One hole at infinite repulsion on a graph of six sites and seven bonds

Five electrons, at most one to a site, move with the hopping T for each spin, whose one-particle matrix is also called T. For this Hamiltonian H, enclose the lowest eigenvalue E₀, and compare it with the fully polarized states, for
  (a) T = (c₁†c₂ + c₂†c₃ + 2c₂†c₄ + 2c₃†c₄ + c₃†c₅ + 2c₄†c₅ + c₅†c₆ + h.c.)
  (b) T = (c₁†c₂ + c₂†c₃ + c₂†c₄ + c₃†c₄ + c₃†c₅ + c₄†c₅ + c₅†c₆ + h.c.)
  (c) T = (3c₁†c₂ + 2c₂†c₃ + 2c₂†c₄ + 3c₃†c₄ + 2c₃†c₅ + 2c₄†c₅ + 3c₅†c₆ + h.c.)
  (d) T = (3c₁†c₂ + 2c₂†c₃ + 2c₂†c₄ + c₃†c₄ + 2c₃†c₅ + 2c₄†c₅ + 3c₅†c₆ + h.c.)

Bounds are rounded outwards (lower ones down, upper ones up). Percentages come from the rounded numbers as printed.

(a) Split a state by the hole's site. Each hop maps one part unitarily onto another, so by Cauchy–Schwarz the energy is at least that of one particle whose amplitudes are the parts' norms, with every hopping negative (Nagaoka). For a positive vector, the least ratio of image to vector bounds that matrix from below. The negative hoppings map (3, 13, 15, 19, 13, 3) to (−13, −56, −64, −82, −56, −13), so E₀ ≥ −13/3 ≥ −4.3334.

Among polarized electrons the hole moves with −T. Here −T already has only negative hoppings, so a polarized state is a ground state. The amplitudes (1, 4, 5, 6, 4, 1) go to (−4, −18, −20, −26, −18, −4), and ⟨H⟩ = −408/95 ≤ −4.2947.

Hence −4.3334 ≤ E₀ ≤ −4.2947, a gap of 0.90% of the trial energy's depth below the spectrum's mean (at 0). Numerically (uncertified) E₀ ≈ −4.3016, so the lower bound has 82% of the slack.

(b) The negative hoppings map (7, 18, 21, 21, 18, 7) to (−18, −49, −57, −57, −49, −18), so E₀ ≥ −49/18 ≥ −2.7223.

Here −T already has only negative hoppings, so a polarized state is a ground state. The amplitudes (2, 5, 6, 6, 5, 2) go to (−5, −14, −16, −16, −14, −5), and ⟨H⟩ = −352/130 = −176/65 ≤ −2.7076.

Hence −2.7223 ≤ E₀ ≤ −2.7076, a gap of 0.54% of the trial energy's depth below the spectrum's mean (at 0). Numerically E₀ ≈ −2.7093, so the lower bound has 88% of the slack.

(c) The negative hoppings map (5, 10, 12, 12, 10, 5) to (−30, −63, −76, −76, −63, −30), so E₀ ≥ −19/3 ≥ −6.3334.

Here −T already has only negative hoppings, so a polarized state is a ground state. The amplitudes (2, 4, 5, 5, 4, 2) go to (−12, −26, −31, −31, −26, −12), and ⟨H⟩ = −566/90 = −283/45 ≤ −6.2888.

Hence −6.3334 ≤ E₀ ≤ −6.2888, a gap of 0.71% of the trial energy's depth below the spectrum's mean (at 0). Numerically E₀ ≈ −6.2915, so the lower bound has 94% of the slack.

(d) The negative hoppings map (14, 25, 23, 23, 25, 14) to (−75, −134, −123, −123, −134, −75), so E₀ ≥ −5.36.

Here −T already has only negative hoppings, so a polarized state is a ground state. The amplitudes (5, 9, 8, 8, 9, 5) go to (−27, −47, −44, −44, −47, −27), and ⟨H⟩ = −1820/340 = −91/17 ≤ −5.3529.

Hence −5.36 ≤ E₀ ≤ −5.3529, a gap of 0.13% of the trial energy's depth below the spectrum's mean (at 0). Numerically E₀ ≈ −5.35482, so the lower bound has 73% of the slack.